Kambe's coupling scheme for a Heisenberg magnet on a graph of five sites and five bonds

Site i has spin sᵢ and spin vector Sᵢ (ħ = 1). Find the lowest eigenvalue E₀, and the fields h at which the magnetization jumps when −hΣᵢ Sᵢᶻ is added, for
  (a) H = 5S₁·S₂ + 3S₁·S₅ + 3S₂·S₅ + 3S₃·S₅ + 3S₄·S₅, with all spins 1/2
  (b) H = S₁·S₂ + 3S₁·S₅ + 3S₂·S₅ + 3S₃·S₅ + 3S₄·S₅, with all spins 1
  (c) H = S₁·S₂ + S₁·S₅ + S₂·S₅ + S₃·S₅ + S₄·S₅, with all spins 1/2
  (d) H = 2S₁·S₂ + 3S₁·S₅ + 3S₂·S₅ + 3S₃·S₅ + 3S₄·S₅, with all spins 1/2

(a) Let A = S₁ + S₂, B = S₃ + S₄, C = A + B, S = C + S₅. Then
  H = 5S₁·S₂ + 3C·S₅ = (5/2)A² − (3/2)C² + (3/2)S² − 39/8.
These squares commute, a group of spin p has the square p(p + 1), and only the triangle rule ties their spins. For each spin of each group, keep the least sum of the terms within it, with the spins of its two parts that reach it:
  For A, spin 0 gives 0; 1 gives 5
  For B, spin 0 gives 0; 1 gives 0
  For C, spin 0 from (0, 0) gives 0; 1 from (0, 1) gives −3; 2 from (1, 1) gives 5 − 9 = −4
  For S, spin 1/2 from (1, 1/2) gives −3 + 9/8 = −15/8; 3/2 from (2, 1/2) gives −4 + 45/8 = 13/8; 5/2 from (2, 1/2) gives −4 + 105/8 = 73/8

So E₀ = −15/8 − 39/8 = −27/4, at total spin 1/2. Minimizing each square separately would give −51/4, 89% too low. The slopes of the lower convex hull of the last line are the fields: the magnetization jumps to 3/2 at h = 7/2 and to 5/2 at h = 15/2.

(b) With the same groups,
  H = S₁·S₂ + 3C·S₅ = (1/2)A² − (3/2)C² + (3/2)S² − 5.
The least partial sums are
  For A, spin 0 gives 0; 1 gives 1; 2 gives 3
  For B, spin 0 gives 0; 1 gives 0; 2 gives 0
  For C, spin 0 from (0, 0) gives 0; 1 from (0, 1) gives −3; 2 from (0, 2) gives −9; 3 from (1, 2) gives 1 − 18 = −17; 4 from (2, 2) gives 3 − 30 = −27
  For S, spin 0 from (1, 1) gives −3; 1 from (2, 1) gives −9 + 3 = −6; 2 from (3, 1) gives −17 + 9 = −8; 3 from (4, 1) gives −27 + 18 = −9; 4 from (4, 1) gives −27 + 30 = 3; 5 from (4, 1) gives −27 + 45 = 18

So E₀ = −9 − 5 = −14, at total spin 3. Minimizing each square separately would give −35, 150% too low. The magnetization jumps to 4 at h = 12 and to 5 at h = 15.

(c) With the same groups,
  H = S₁·S₂ + C·S₅ = (1/2)A² − (1/2)C² + (1/2)S² − 9/8.
The least partial sums are
  For A, spin 0 gives 0; 1 gives 1
  For B, spin 0 gives 0; 1 gives 0
  For C, spin 0 from (0, 0) gives 0; 1 from (0, 1) gives −1; 2 from (1, 1) gives 1 − 3 = −2
  For S, spin 1/2 from (1, 1/2) gives −1 + 3/8 = −5/8; 3/2 from (2, 1/2) gives −2 + 15/8 = −1/8; 5/2 from (2, 1/2) gives −2 + 35/8 = 19/8

So E₀ = −5/8 − 9/8 = −7/4, at total spin 1/2. Minimizing each square separately would give −15/4, 114% too low. The magnetization jumps to 3/2 at h = 1/2 and to 5/2 at h = 5/2.

(d) With the same groups,
  H = 2S₁·S₂ + 3C·S₅ = A² − (3/2)C² + (3/2)S² − 21/8.
The least partial sums are
  For A, spin 0 gives 0; 1 gives 2
  For B, spin 0 gives 0; 1 gives 0
  For C, spin 0 from (0, 0) gives 0; 1 from (0, 1) gives −3; 2 from (1, 1) gives 2 − 9 = −7
  For S, spin 1/2 from (1, 1/2) gives −3 + 9/8 = −15/8; 3/2 from (2, 1/2) gives −7 + 45/8 = −11/8; 5/2 from (2, 1/2) gives −7 + 105/8 = 49/8

So E₀ = −15/8 − 21/8 = −9/2, at total spin 1/2. Minimizing each square separately would give −21/2, 133% too low. The magnetization jumps to 3/2 at h = 1/2 and to 5/2 at h = 15/2.